Electron capture from Li²⁺ (n = 4) into O⁷⁺ (n = 9)

An electron in ℝ³ has H = −½Δ − 8/r_A − 3/r_B in atomic units, with A and B fixed R apart. In ξ = (r_A+r_B)/R and η = (r_B−r_A)/R, the level 11mσ of OLi¹⁰⁺ has axial angular momentum m = 0, one node in ξ and 9 nodes in η, and 12nσ has one more in η (the names are those of the united atom). How close do their energies E come for 30 ≤ R ≤ 50?

Bounds are rounded outwards (lower ones down, upper ones up). Percentages and the tables' bounds on the gap come from the printed numbers.

A's n = 9 parabolic state with n₁ = 1, n₂ = 7 has E ≈ −32/81 − 3/R − 243/(8R²) − 4131/(16R³), and B's n = 4 state with n₂ = 2 has E ≈ −9/32 − 8/R − 16/R² + 64/R³. To order 1/R these uncertified curves meet at 5/(295/2592) = 43.9, and with all their terms at 38.8. Their combinations have 7 + 2 = 9 or 10 nodes in η.

With E = −2p²/R², 2r_Ar_B(H−E) is the sum of X = −∂(ξ²−1)∂ + p²(ξ²−1) − 11Rξ on ξ > 1 and Y = −∂(1−η²)∂ + p²(1−η²) − 5Rη on |η| < 1. Both levels use X's second eigenvalue α, with Y's tenth or eleventh β. Those never coincide, so 11mσ and 12nσ can't cross. As α + β grows with p and vanishes at a level, the level is above a trial energy exactly when α + β > 0 there. On Laguerre and Legendre series, X and Y are diagonal plus a sum of squares. Dropping the squares beyond a cut gives exact floors under α and β, and zeroing the coefficients beyond it gives ceilings.
At R = 38.61 and p = 19.305, 11mσ has α ≤ −340.29 and β ≤ 340.24, so α + β ≤ −0.05, and 12nσ has α ≥ −340.30 and β ≥ 340.35, so α + β ≥ 0.05. In Y, 372.7(1−η²) − 193.1η crests at η = −0.26 with the value 397.7, 57.5 above 11mσ's β ≈ 340.2, so the electron has to tunnel from B to A.

At 38.61, cuts at N Laguerre and L Legendre terms give:
N | L | 11mσ | 12nσ | apart by at least | time
3 | 23 | [−0.531, −0.499] | [−0.527, −0.491] | overlap | 20 ms
4 | 26 | [−0.5026, −0.4999] | [−0.5005, −0.4993] | overlap | 20 ms
4 | 29 | [−0.50051, −0.50008] | [−0.50026, −0.49985] | overlap | 20 ms
5 | 29 | [−0.500141, −0.500106] | [−0.499908, −0.499877] | 0.000198 | 30 ms
5 | 32 | [−0.500117, −0.500111] | [−0.499887, −0.499882] | 0.000224 | 30 ms
6 | 32 | [−0.500113, −0.500112] | [−0.499884, −0.499882] | 0.000228 | 20 ms

From 30 to 50 the two trade places. The last column has each one's probability (uncertified) of being on B's side of the crest in Y's potential.
R | 11mσ | 12nσ | gap ≤ | on B
30 | [−0.571, −0.570] | [−0.548, −0.547] | 0.024 | 0.94, 0.10
38.4 | [−0.50131, −0.50130] | [−0.50076, −0.50075] | 0.00056 | 0.94, 0.06
38.55 | [−0.50043, −0.50042] | [−0.50016, −0.50015] | 0.00028 | 0.75, 0.25
38.61 | [−0.5001122, −0.5001121] | [−0.4998829, −0.4998828] | 0.000230 | 0.50, 0.50
38.7 | [−0.49971, −0.49970] | [−0.49941, −0.49940] | 0.00031 | 0.15, 0.85
38.8 | [−0.49932, −0.49931] | [−0.49883, −0.49882] | 0.00050 | 0.05, 0.95
50 | [−0.470, −0.469] | [−0.448, −0.447] | 0.023 | <0.01, >0.99

A table says nothing between its rows, but the product RE falls as R grows, by the virial theorem. So on a stretch [x, y] the gap is at least (y × 12nσ's floor at y − x × 11mσ's ceiling at x)/y. For instance,
on [47.7, 50], (47.7×0.474 − 50×0.448)/50 ≥ 0.00419;
on [45.9, 47.7], (45.9×0.478 − 47.7×0.457)/47.7 ≥ 0.00296;
on [44.5, 45.9], (44.5×0.481 − 45.9×0.464)/45.9 ≥ 0.00232;
on [38.6114, 38.6192], (38.6114×0.500105 − 38.6192×0.499838)/38.6192 ≥ 0.000165;
on [38.6036, 38.6114], (38.6036×0.500144 − 38.6114×0.499877)/38.6114 ≥ 0.000165;
on [38.5955, 38.6036], (38.5955×0.500185 − 38.6036×0.499914)/38.6036 ≥ 0.000166;
on [31, 32.5], (31×0.559 − 32.5×0.53)/32.5 ≥ 0.00320;
on [30, 31], (30×0.57 − 31×0.54)/31 ≥ 0.0116.
65 stretches prove a gap of at least 0.000150, 103 stretches (2.3 s) prove 0.000210, and 185 stretches (4.0 s) prove 0.000225. So the least gap is in [0.000225, 0.000230], which fixes it to 2.2%; its top end is 0.082% of Li²⁺'s n = 4 binding energy.

The slopes of the two series differ by 5/R² − 28.8/R³ − 967/R⁴ = 0.00242 at R = 38.6. With that, Landau–Zener theory (no bound) gives even odds of capture in one passage at the radial speed π(0.000230)²/(2 ln 2 × 0.00242) = 5.0×10⁻⁵.